Exact dimer ground states of a spin-(1, 1, ½, ½, ½) chain with two dimers and a lone spin per cell

Each cell n ∈ ℤ has spins aₙ, bₙ, cₙ, dₙ and fₙ of lengths 1, 1, ½, ½ and ½ (ħ = 1), in that order. With Tₙ = aₙ + bₙ and Uₙ = cₙ + dₙ,

H = D + λV, D = Σₙ [0.5 Tₙ² + 0.5 Uₙ²], V = Σₙ [fₙ·Tₙ₊₁ + 2 cₙ·Tₙ + dₙ·Tₙ − aₙ₊₁·Uₙ].

Singlets on these dimers have energy 0. Bracket the range −λ₋ ≤ λ ≤ λ₊ in which no state is lower.

Bounds are rounded outwards (lower ones down, upper ones up), but values after ≈ are rounded to the nearest. Percentages come from the printed bounds.

If C is a spin, or a sum of spins, outside a dimer of total spin T, and has length at most ℓ, then −r T²/2 ≤ C·T ≤ ℓ T²/2, with r = 1 for ℓ = ½ and ℓ + 1 otherwise, the triplet being the worst case. H ≥ 0 as long as each dimer's term in D pays for its terms in λV.

For λ > 0, the terms of V, grouped by dimer, obey (fₙ₋₁ + cₙ + dₙ)·Tₙ + cₙ·Tₙ ≥ −(5/2 + 1) Tₙ²/2 and −aₙ₊₁·Uₙ ≥ −Uₙ²/2, so λ₊ ≥ 2/7. H is also the sum of the translates of

0.5 T₂² + (1/6) U₁² + (1/3) U₂² + λ[f₁·T₂ + 2 c₂·T₂ + d₂·T₂ − a₂·U₁],

which on c₁…d₂ first turns negative at |λ| = 0.4731 for total spin ½, 0.5093 for 3/2, 0.7472 for 5/2 and 1.6640 for 7/2 (and no sooner for any other), so λ₊ ≥ 0.473.

Any state with ⟨λV⟩ < 0 wins once |λ| > ⟨D⟩/|⟨V⟩|. Trial states that gained little or nothing are left out. As a product state that repeats every two cells, couple a₁ with d₁ to total spin ½, pointing up, so that ⟨a₁·d₁⟩ = −1, ⟨aᶻ₁⟩ = 2/3 and ⟨dᶻ₁⟩ = −1/6; likewise a₂ with d₂, pointing down; couple f₁ + c₂ (spin 1) with b₂ to a singlet, so that, for example, ⟨f₁·b₂⟩ = −1; likewise f₂ + c₃ with b₃. Per cell this has ⟨D⟩ = 11/4 and ⟨V⟩ = −37/9, so λ₊ ≤ 99/148 ≈ 0.6689. The best state of a finite run, with singlets and unpolarized lone spins elsewhere, gives λ₊ ≤ 2/3 on a₁…d₁ (total spin 0), 0.5632 on f₁…d₂ (½), 0.5060 on f₁…b₃ (0) and 0.4998 on f₁…d₃ (0). Matrix-product states of bond dimension χ give λ₊ ≤ 1.3316/2.6675 ≤ 0.4992 (χ = 8), 1.3194/2.6676 ≤ 0.4947 (χ = 16) and 1.3215/2.6741 ≤ 0.4942 (χ = 32). The shares printed above for c₁…d₂ are rounded, so its optimized bound below is higher. Sharing each term among its copies in a cluster, equally or optimally, gives these lower bounds on λ₊:

best cluster tried of each length | equal shares | optimized | short of 0.4942 by | time
c₁…d₂ | 0.433 | 0.475 | 3.9% | 0.04 s
c₁…f₂ | 0.433 | 0.475 | 3.9% | 0.06 s
c₁…a₃ | 0.396 | 0.481 | 2.7% | 0.2 s
b₁…a₃ | 0.396 | 0.481 | 2.7% | 1 s

So 0.481 ≤ λ₊ ≤ 0.4942. The lower bound comes from the row c₁…a₃, and the upper from the state with χ = 32, by separate certificates that are not printed.

For λ < 0, the terms of −V, grouped by dimer, obey −(fₙ₋₁ + cₙ + dₙ)·Tₙ − cₙ·Tₙ ≥ −(3/2 + 1/2) Tₙ²/2 and aₙ₊₁·Uₙ ≥ −2 Uₙ²/2, so λ₋ ≥ 1/2. H is also the sum of the translates of

0.5 T₂² + 0.375 U₁² + 0.125 U₂² + λ[f₁·T₂ + 2 c₂·T₂ + d₂·T₂ − a₂·U₁],

which on c₁…d₂ first turns negative at |λ| = 0.7887 for total spin ½, 0.6352 for 3/2, 0.6067 for 5/2 and 0.7964 for 7/2 (and no sooner for any other), so λ₋ ≥ 0.606.

As a product state that repeats every two cells, couple a₂ + c₂ (spin 3/2) with d₁ to total spin 1, pointing down, so that ⟨d₁·a₂⟩ = −5/6, ⟨d₁·c₂⟩ = −5/12, ⟨aᶻ₂⟩ = −5/6, ⟨cᶻ₂⟩ = −5/12 and ⟨dᶻ₁⟩ = 1/4; couple f₂ + a₃ (spin 3/2) with d₂ to total spin 1, pointing up, so that ⟨d₂·f₂⟩ = −5/12, ⟨d₂·a₃⟩ = −5/6, ⟨fᶻ₂⟩ = 5/12, ⟨aᶻ₃⟩ = 5/6 and ⟨dᶻ₂⟩ = −1/4; point b₁, c₁ up and f₁, b₂ down. Per cell this has ⟨D⟩ = 355/96 and ⟨V⟩ = 637/144, so λ₋ ≤ 1065/1274 ≈ 0.8359. Finite runs give λ₋ ≤ 0.8347 on a₁…b₂ (total spin 5/2), 0.7135 on f₁…b₃ (3) and 0.7041 on f₁…d₃ (3). Matrix-product states give λ₋ ≤ 2.6983/3.9512 ≤ 0.683 (χ = 4), 2.0410/3.1406 ≤ 0.6499 (χ = 8) and 1.9472/3.0091 ≤ 0.6472 (χ = 16). Clusters give these lower bounds on λ₋:

best cluster tried of each length | equal shares | optimized | short of 0.6472 by | time
c₁…d₂ | 0.572 | 0.606 | 6.4% | 0.04 s
a₁…c₂ | 0.4999 | 0.610 | 5.7% | 0.1 s
a₁…d₂ | 0.439 | 0.618 | 4.5% | 0.8 s
c₁…b₃ | 0.4909 | 0.620 | 4.2% | 2 s

So 0.62 ≤ λ₋ ≤ 0.6472. The lower bound comes from the row c₁…b₃, and the upper from the state with χ = 16, by separate certificates that are not printed.